An angle-dependent inverse-square term in two dimensions

(a) In polar coordinates in two dimensions, let K = −∇² + 16r² + V(θ)/r² with V = 2 + (1/10) cos θ + (1/20) cos 3θ (ħ²/2m = 1). Decide whether K is bounded below, and if so enclose its lowest energy E₀.
(b) As in (a), with V = 2 + (1/2) cos θ + (1/20) cos 3θ.
(c) As in (a), with V = 3 + 2 cos θ + (1/20) cos 3θ.

Bounds are rounded outwards (lower ones down, upper ones up). Gaps and percentages come from the rounded numbers as printed.

(a) Let Λ be the lowest level of the angular operator H = −d²/dθ² + V. The radial problem has Λ/r², so by Hardy's inequality K is bounded below if Λ > 0, and not if Λ < 0. The ground state of H has no node, so work among states even in θ. With c = cos θ ∈ [−1, 1], V = c³/5 − c/20 + 2.

For real W(θ), integrating ‖ψ′ + Wψ‖² by parts gives H = A†A + U, with A = d/dθ + W and U = V + W′ − W². As A†A ≥ 0, Λ ≥ inf U, and a number lies under U if the difference can be written with no negative term. With W = (bc² + a) sin θ, U = b²c⁶ + (2ab − b²)c⁴ + (3b + 1/5)c³ + (a² − 2ab)c² + (a − 2b − 1/20)c + 2 − a², and inf U is largest near a = −0.0815 and b = −0.0651. For W = (−c²/15 − 1/12) sin θ,
  W′ = c/20 − c³/5 and W² = −c⁶/225 − c⁴/150 + c²/240 + 1/144
  U = c⁶/225 + c⁴/150 − c²/240 + 287/144
  U − 797/400 = c⁶/225 + c⁴/150 − c²/240 + 1/1800 = (c² − 1/4)²(c²/225 + 2/225) ≥ 0
so Λ ≥ 797/400 = 1.9925.

Take ψ = 1 − c/10, so that ψ′ = (1/10) sin θ. Averaging over the normalized measure, ⟨cⁿ⁺²⟩/⟨cⁿ⟩ = (n + 1)/(n + 2) and odd moments vanish, so ⟨c²⟩ = 1/2 and ⟨c⁴⟩ = 3/8. Then
  norm = ⟨c²/100 − c/5 + 1⟩ = 1/200 + 1 = 201/200
  kinetic = ⟨−c²/100 + 1/100⟩ = −1/200 + 1/100 = 1/200
  potential = ⟨c⁵/500 − c⁴/25 + 399c³/2000 + 3c²/100 − 9c/20 + 2⟩ = −3/200 + 3/200 + 2 = 2
and Λ ≤ (1/200 + 2)/(201/200) = 401/201 < 1.99503.

So K is bounded below. Its Friedrichs extension has E₀ = 8(1 + √Λ), which increases with Λ: E₀ ≥ 8(1 + √(797/400)) = 8 + 2√797/5 > 19.29247 and E₀ ≤ 8(1 + √(401/201)) = 8 + 8√80601/201 < 19.29963.

So 19.29247 ≤ E₀ ≤ 19.29963, a gap of 0.037% of E₀ itself. Numerically (uncertified) E₀ ≈ 19.299215. On the same scale the lower bound misses it by 0.035%, and the upper by 0.0022%.

(b) With c = cos θ ∈ [−1, 1], V = c³/5 + 7c/20 + 2.

With W = a sin θ, U = c³/5 + a²c² + (a + 7/20)c + 2 − a², and inf U is largest near a = −0.393. For W = −(2/5) sin θ,
  W′ = −2c/5 and W² = 4/25 − 4c²/25
  U = c³/5 + 4c²/25 − c/20 + 46/25
  U − 11/6 = c³/5 + 4c²/25 − c/20 + 1/150 = (c − 1/8)²(c/5 + 21/100) + (13/3840 − c/1600) ≥ 0
so Λ ≥ 11/6 > 1.833.

Take ψ = 1 − c/2, so that ψ′ = (1/2) sin θ. Averaging over the normalized measure, ⟨cⁿ⁺²⟩/⟨cⁿ⟩ = (n + 1)/(n + 2) and odd moments vanish, so ⟨c²⟩ = 1/2 and ⟨c⁴⟩ = 3/8. Then
  norm = ⟨c²/4 − c + 1⟩ = 1/8 + 1 = 9/8
  kinetic = ⟨−c²/4 + 1/4⟩ = −1/8 + 1/4 = 1/8
  potential = ⟨c⁵/20 − c⁴/5 + 23c³/80 + 3c²/20 − 33c/20 + 2⟩ = −3/40 + 3/40 + 2 = 2
and Λ ≤ (1/8 + 2)/(9/8) = 17/9 < 1.889.

So K is bounded below. Its Friedrichs extension has E₀ = 8(1 + √Λ), which increases with Λ: E₀ ≥ 8(1 + √(11/6)) = 8 + 4√66/3 > 18.832 and E₀ ≤ 8(1 + √(17/9)) = 8 + 8√17/3 < 18.995.

So 18.832 ≤ E₀ ≤ 18.995, a gap of 0.86% of E₀ itself. Numerically (uncertified) E₀ ≈ 18.9858. On the same scale the lower bound misses it by 0.81%, and the upper by 0.048%.

(c) With c = cos θ ∈ [−1, 1], V = c³/5 + 37c/20 + 3.

With W = (bc + a) sin θ, U = b²c⁴ + (2ab + 1/5)c³ + (a² − b² + 2b)c² + (−2ab + a + 37/20)c − a² − b + 3, and inf U is largest near a = −1.09 and b = −0.147. For W = (−3c/16 − 9/8) sin θ,
  W′ = −3c²/8 − 9c/8 + 3/16 and W² = −9c⁴/256 − 27c³/64 − 315c²/256 + 27c/64 + 81/64
  U = 9c⁴/256 + 199c³/320 + 219c²/256 + 97c/320 + 123/64
  U − 151/80 = (c + 1)[(1849/3520)(c + 11/43)² + c²(9c/256 + 173/2816)] ≥ 0
so Λ ≥ 151/80 > 1.887.

Take ψ = 1 − 4c/3 + c²/2, so that ψ′ = (4/3 − c) sin θ. Averaging over the normalized measure, ⟨cⁿ⁺²⟩/⟨cⁿ⟩ = (n + 1)/(n + 2) and odd moments vanish, so ⟨c²⟩ = 1/2, ⟨c⁴⟩ = 3/8 and ⟨c⁶⟩ = 5/16. Then
  norm = ⟨c⁴/4 − 4c³/3 + 25c²/9 − 8c/3 + 1⟩ = 3/32 + 25/18 + 1 = 715/288
  kinetic = ⟨−c⁴ + 8c³/3 − 7c²/9 − 8c/3 + 16/9⟩ = −3/8 − 7/18 + 16/9 = 73/72
  potential = ⟨c⁷/20 − 4c⁶/15 + 733c⁵/720 − 9c⁴/4 + 241c³/180 + 17c²/5 − 123c/20 + 3⟩ = −1/12 − 27/32 + 17/10 + 3 = 1811/480
and Λ ≤ (73/72 + 1811/480)/(715/288) = 6893/3575 < 1.929.

So K is bounded below. Its Friedrichs extension has E₀ = 8(1 + √Λ), which increases with Λ: E₀ ≥ 8(1 + √(151/80)) = 8 + 2√755/5 > 18.990 and E₀ ≤ 8(1 + √(6893/3575)) = 8 + 8√985699/715 < 19.109.

So 18.990 ≤ E₀ ≤ 19.109, a gap of 0.62% of E₀ itself. Numerically (uncertified) E₀ ≈ 19.1007. On the same scale the lower bound misses it by 0.58%, and the upper by 0.043%.